Local energies for hard-core bosons on an open ladder of three rungs

The bonds ⟨ij⟩ are 1–2, 1–3, 2–4, 3–4, 3–5, 4–6, 5–6. N bosons, at most one to a site, have H = Σ [V nᵢnⱼ − t(bᵢ†bⱼ + bⱼ†bᵢ)]. Enclose the lowest eigenvalue E₀ for
  (a) N = 2; t = 1; V = 3 on 1–2, 5–6 and −1 elsewhere
  (b) N = 2; t = 1; V = −2
  (c) N = 2; t = 1 on 1–2, 5–6 and 2 elsewhere; V = 1 on 1–2, 5–6 and 4 elsewhere

Bounds are rounded outwards (lower ones down, upper ones up). Percentages come from the rounded numbers as printed.

(a) No off-diagonal element is positive, so by Perron–Frobenius some ground state is nonnegative and has every symmetry. Up to the site permutations (1 5)(2 6) and (1 2)(3 4)(5 6), the amplitudes (with their weights) are ψ₁ on 110000 (2), ψ₂ on 101000 (4), ψ₃ on 100100 (4), ψ₄ on 100010 (2), ψ₅ on 100001 (2), ψ₆ on 001100 (1). The weight w counts the configurations that share an amplitude. H is symmetric for the squared norm Σ wψ², and ⟨H⟩ = Σ wψ(Hψ)/Σ wψ². On the amplitudes, H acts as
  (Hψ)₁ = 3ψ₁ − 2ψ₃
  (Hψ)₂ = −ψ₂ − 2ψ₃ − ψ₄
  (Hψ)₃ = −ψ₁ − 2ψ₂ − ψ₅ − ψ₆
  (Hψ)₄ = −2ψ₂ − 2ψ₅
  (Hψ)₅ = −2ψ₃ − 2ψ₄
  (Hψ)₆ = −4ψ₃ − ψ₆
The row sums are 1, −4, −5, −4, −4, −5, so E₀ ≥ −5 (Gershgorin).

For any positive ψ, the lowest level is a weighted average of the entry-by-entry ratios Hψ/ψ, as the overlap of ψ with that nonnegative ground state shows. So the least ratio is a lower bound (Barta), while ⟨H⟩ is an upper bound. ψ = (2, 4, 5, 4, 4, 6) gives Hψ = (−4, −18, −20, −16, −18, −26), with ratios of about −2, −4.5, −4, −4, −4.5, −4.33. The least gives E₀ ≥ −9/2 = −4.5, and ⟨H⟩ = (−16 − 288 − 400 − 128 − 144 − 156)/(8 + 64 + 100 + 32 + 32 + 36) = −283/68 ≤ −4.1617.

ψ = (3, 8, 9, 8, 8, 11) gives Hψ = (−9, −34, −38, −32, −34, −47), with ratios of about −3, −4.25, −4.22, −4, −4.25, −4.27. The least gives E₀ ≥ −47/11 ≥ −4.2728, and ⟨H⟩ = (−54 − 1088 − 1368 − 512 − 544 − 517)/(18 + 256 + 324 + 128 + 128 + 121) = −1361/325 ≤ −4.1876.

ψ = (20, 64, 72, 61, 64, 90) gives Hψ = (−84, −269, −302, −256, −266, −378), with ratios of about −4.2, −4.20, −4.19, −4.20, −4.16, −4.2. The least gives E₀ ≥ −269/64 ≥ −4.2032, and ⟨H⟩ = (−3360 − 68864 − 86976 − 31232 − 34048 − 34020)/(800 + 16384 + 20736 + 7442 + 8192 + 8100) ≤ −4.1927.

Hence −4.2032 ≤ E₀ ≤ −4.1927, a gap of 0.33% of the trial energy's depth below the best unsymmetrized configuration (at −1). Numerically (uncertified) E₀ ≈ −4.1928, so the lower bound has over 99% of the slack.

(b) Now
  (Hψ)₁ = −2ψ₁ − 2ψ₃
  (Hψ)₂ = −2ψ₂ − 2ψ₃ − ψ₄
  (Hψ)₃ = −ψ₁ − 2ψ₂ − ψ₅ − ψ₆
  (Hψ)₄ = −2ψ₂ − 2ψ₅
  (Hψ)₅ = −2ψ₃ − 2ψ₄
  (Hψ)₆ = −4ψ₃ − 2ψ₆
The row sums are −4, −5, −5, −4, −4, −6, so E₀ ≥ −6.

ψ = (2, 3, 3, 2, 2, 4) gives Hψ = (−10, −14, −14, −10, −10, −20), with ratios of about −5, −4.67, −4.67, −5, −5, −5. The least gives E₀ ≥ −5, and ⟨H⟩ = (−40 − 168 − 168 − 40 − 40 − 80)/(8 + 36 + 36 + 8 + 8 + 16) = −67/14 ≤ −4.7857.

ψ = (5, 7, 7, 5, 5, 10) gives Hψ = (−24, −33, −34, −24, −24, −48), with ratios of about −4.8, −4.71, −4.86, −4.8, −4.8, −4.8. The least gives E₀ ≥ −34/7 ≥ −4.8572, and ⟨H⟩ = (−240 − 924 − 952 − 240 − 240 − 480)/(50 + 196 + 196 + 50 + 50 + 100) = −1538/321 ≤ −4.7912.

ψ = (25, 34, 35, 25, 25, 50) gives Hψ = (−120, −163, −168, −118, −120, −240), with ratios of about −4.8, −4.79, −4.8, −4.72, −4.8, −4.8. The least gives E₀ ≥ −24/5 = −4.8, and ⟨H⟩ = (−6000 − 22168 − 23520 − 5900 − 6000 − 12000)/(1250 + 4624 + 4900 + 1250 + 1250 + 2500) ≤ −4.7919.

Hence −4.8 ≤ E₀ ≤ −4.7919, a gap of 0.29% of the trial energy's depth below the best unsymmetrized configuration (at −2). Numerically E₀ ≈ −4.79205, so the lower bound has 98% of the slack.

(c) Now
  (Hψ)₁ = ψ₁ − 4ψ₃
  (Hψ)₂ = 4ψ₂ − 3ψ₃ − 2ψ₄
  (Hψ)₃ = −2ψ₁ − 3ψ₂ − 2ψ₅ − 2ψ₆
  (Hψ)₄ = −4ψ₂ − 2ψ₅
  (Hψ)₅ = −4ψ₃ − 2ψ₄
  (Hψ)₆ = −8ψ₃ + 4ψ₆
The row sums are −3, −1, −9, −6, −6, −4, so E₀ ≥ −9.

ψ = (4, 3, 6, 4, 5, 5) gives Hψ = (−20, −14, −37, −22, −32, −28), with ratios of about −5, −4.67, −6.17, −5.5, −6.4, −5.6. The least gives E₀ ≥ −32/5 = −6.4, and ⟨H⟩ = (−160 − 168 − 888 − 176 − 320 − 140)/(32 + 36 + 144 + 32 + 50 + 25) = −1852/319 ≤ −5.8056.

ψ = (4, 3, 7, 4, 6, 6) gives Hψ = (−24, −17, −41, −24, −36, −32), with ratios of about −6, −5.67, −5.86, −6, −6, −5.33. The least gives E₀ ≥ −6, and ⟨H⟩ = (−192 − 204 − 1148 − 192 − 432 − 192)/(32 + 36 + 196 + 32 + 72 + 36) = −590/101 ≤ −5.8415.

ψ = (52, 38, 89, 53, 79, 73) gives Hψ = (−304, −221, −522, −310, −462, −420), with ratios of about −5.85, −5.82, −5.87, −5.85, −5.85, −5.75. The least gives E₀ ≥ −522/89 ≥ −5.8652, and ⟨H⟩ = (−31616 − 33592 − 185832 − 32860 − 72996 − 30660)/(5408 + 5776 + 31684 + 5618 + 12482 + 5329) ≤ −5.8457.

Hence −5.8652 ≤ E₀ ≤ −5.8457, a gap of 0.33% of the trial energy's depth below the best unsymmetrized configuration (at 0). Numerically E₀ ≈ −5.8458, so the lower bound has over 99% of the slack.